An angle-dependent inverse-square term in three dimensions

(a) In polar coordinates in three dimensions, let K = −∇² + 4r² + V(θ)/r² with V = 1 − (1/4) cos θ (ħ²/2m = 1). Decide whether K is bounded below, and if so enclose its lowest energy E₀.
(b) As in (a), with V = 1 − cos θ.
(c) As in (a), with V = 1 − 9 cos θ.

Bounds are rounded outwards (lower ones down, upper ones up). Gaps and percentages come from the rounded numbers as printed.

(a) Let Λ be the lowest level of the angular operator H = L² + V. The radial problem has Λ/r², so by Hardy's inequality K is bounded below if Λ > −1/4, and not if Λ < −1/4. The ground state of H has no node, so work among functions of θ alone. The angular Laplacian is Δψ = ψ″ + ψ′ cot θ, with weight sin θ. With c = cos θ ∈ [−1, 1], V = 1 − c/4.

For real W(θ), integrating ‖ψ′ + Wψ‖² by parts gives H = A†A + U, with A = d/dθ + W and U = V + div W − W², where div W = W′ + W cot θ. As A†A ≥ 0, Λ ≥ inf U, and a number lies under U if the difference can be written with no negative term. With W = (bc + a) sin θ, U = b²c⁴ + 2abc³ + (a² − b² + 3b)c² + (−2ab + 2a − 1/4)c − a² − b + 1, and inf U is largest near a = 0.125 and b = −0.00497. For W = (1/8 − c/240) sin θ,
  div W = −c²/80 + c/4 + 1/240 and W² = −c⁴/57600 + c³/960 − 899c²/57600 − c/960 + 1/64
  U = c⁴/57600 − c³/960 + 179c²/57600 + c/960 + 949/960
  U − 247/250 = (5/9984)(c + 26/25)² + c²(1 − c)(59/57600 − c/57600) + 79c²/49920 ≥ 0
so Λ ≥ 247/250 = 0.988.

Take ψ = 1 + c/8, so that ψ′ = −(1/8) sin θ. Averaging over the normalized measure, ⟨cⁿ⁺²⟩/⟨cⁿ⟩ = (n + 1)/(n + 3) and odd moments vanish, so ⟨c²⟩ = 1/3. Then
  norm = ⟨c²/64 + c/4 + 1⟩ = 1/192 + 1 = 193/192
  kinetic = ⟨−c²/64 + 1/64⟩ = −1/192 + 1/64 = 1/96
  potential = ⟨−c³/256 − 3c²/64 + 1⟩ = −1/64 + 1 = 63/64
and Λ ≤ (1/96 + 63/64)/(193/192) = 191/193 < 0.98964.

So K is bounded below. Its Friedrichs extension has E₀ = 4(1 + √(Λ + 1/4)), which increases with Λ: E₀ ≥ 4(1 + √(619/500)) = 4 + 2√3095/25 > 8.45061 and E₀ ≤ 4(1 + √(957/772)) = 4 + 2√184701/193 < 8.45357.

So 8.45061 ≤ E₀ ≤ 8.45357, a gap of 0.035% of E₀ itself. Numerically (uncertified) E₀ ≈ 8.453534. On the same scale the lower bound misses it by 0.035%, and the upper by 0.00043%.

(b) With c = cos θ ∈ [−1, 1], V = 1 − c.

With W = a sin θ, U = a²c² + (2a − 1)c + 1 − a², and inf U is largest near a = 0.431. For W = (5/12) sin θ,
  div W = 5c/6 and W² = 25/144 − 25c²/144
  U = 25c²/144 − c/6 + 119/144
  U − 113/144 = 25c²/144 − c/6 + 1/24 = (1/6)(c − 1/2)² + c²/144 ≥ 0
so Λ ≥ 113/144 > 0.784.

Take ψ = 1 + c/2, so that ψ′ = −(1/2) sin θ. Averaging over the normalized measure, ⟨cⁿ⁺²⟩/⟨cⁿ⟩ = (n + 1)/(n + 3) and odd moments vanish, so ⟨c²⟩ = 1/3. Then
  norm = ⟨c²/4 + c + 1⟩ = 1/12 + 1 = 13/12
  kinetic = ⟨−c²/4 + 1/4⟩ = −1/12 + 1/4 = 1/6
  potential = ⟨−c³/4 − 3c²/4 + 1⟩ = −1/4 + 1 = 3/4
and Λ ≤ (1/6 + 3/4)/(13/12) = 11/13 < 0.847.

So K is bounded below. Its Friedrichs extension has E₀ = 4(1 + √(Λ + 1/4)), which increases with Λ: E₀ ≥ 4(1 + √(149/144)) = 4 + √149/3 > 8.068 and E₀ ≤ 4(1 + √(57/52)) = 4 + 2√741/13 < 8.188.

So 8.068 ≤ E₀ ≤ 8.188, a gap of 1.5% of E₀ itself. Numerically (uncertified) E₀ ≈ 8.1806. On the same scale the lower bound misses it by 1.4%, and the upper by 0.090%.

(c) With c = cos θ ∈ [−1, 1], V = 1 − 9c.

With W = a sin θ, U = a²c² + (2a − 9)c + 1 − a², and inf U is largest near a = 1.86. For W = (9/5) sin θ,
  div W = 18c/5 and W² = 81/25 − 81c²/25
  U = 81c²/25 − 27c/5 − 56/25
  U + 9/2 = 81c²/25 − 27c/5 + 113/50 = (81/25)(c − 5/6)² + 1/100 ≥ 0
so Λ ≥ −9/2 = −4.5.

Take ψ = 1 + 3c + 2c², so that ψ′ = (−4c − 3) sin θ. Averaging over the normalized measure, ⟨cⁿ⁺²⟩/⟨cⁿ⟩ = (n + 1)/(n + 3) and odd moments vanish, so ⟨c²⟩ = 1/3 and ⟨c⁴⟩ = 1/5. Then
  norm = ⟨4c⁴ + 12c³ + 13c² + 6c + 1⟩ = 4/5 + 13/3 + 1 = 92/15
  kinetic = ⟨−16c⁴ − 24c³ + 7c² + 24c + 9⟩ = −16/5 + 7/3 + 9 = 122/15
  potential = ⟨−36c⁵ − 104c⁴ − 105c³ − 41c² − 3c + 1⟩ = −104/5 − 41/3 + 1 = −502/15
and Λ ≤ (122/15 − 502/15)/(92/15) = −95/23 < −4.13.

So −4.50 ≤ Λ ≤ −4.13, a gap of 9.2% of Λ's distance from the Hardy limit (4.03). Numerically (uncertified) Λ ≈ −4.276. On the same scale the lower bound misses it by 5.6%, and the upper by 3.6%. As Λ < −1/4, K is unbounded below: shrinking a state sends its energy to −∞.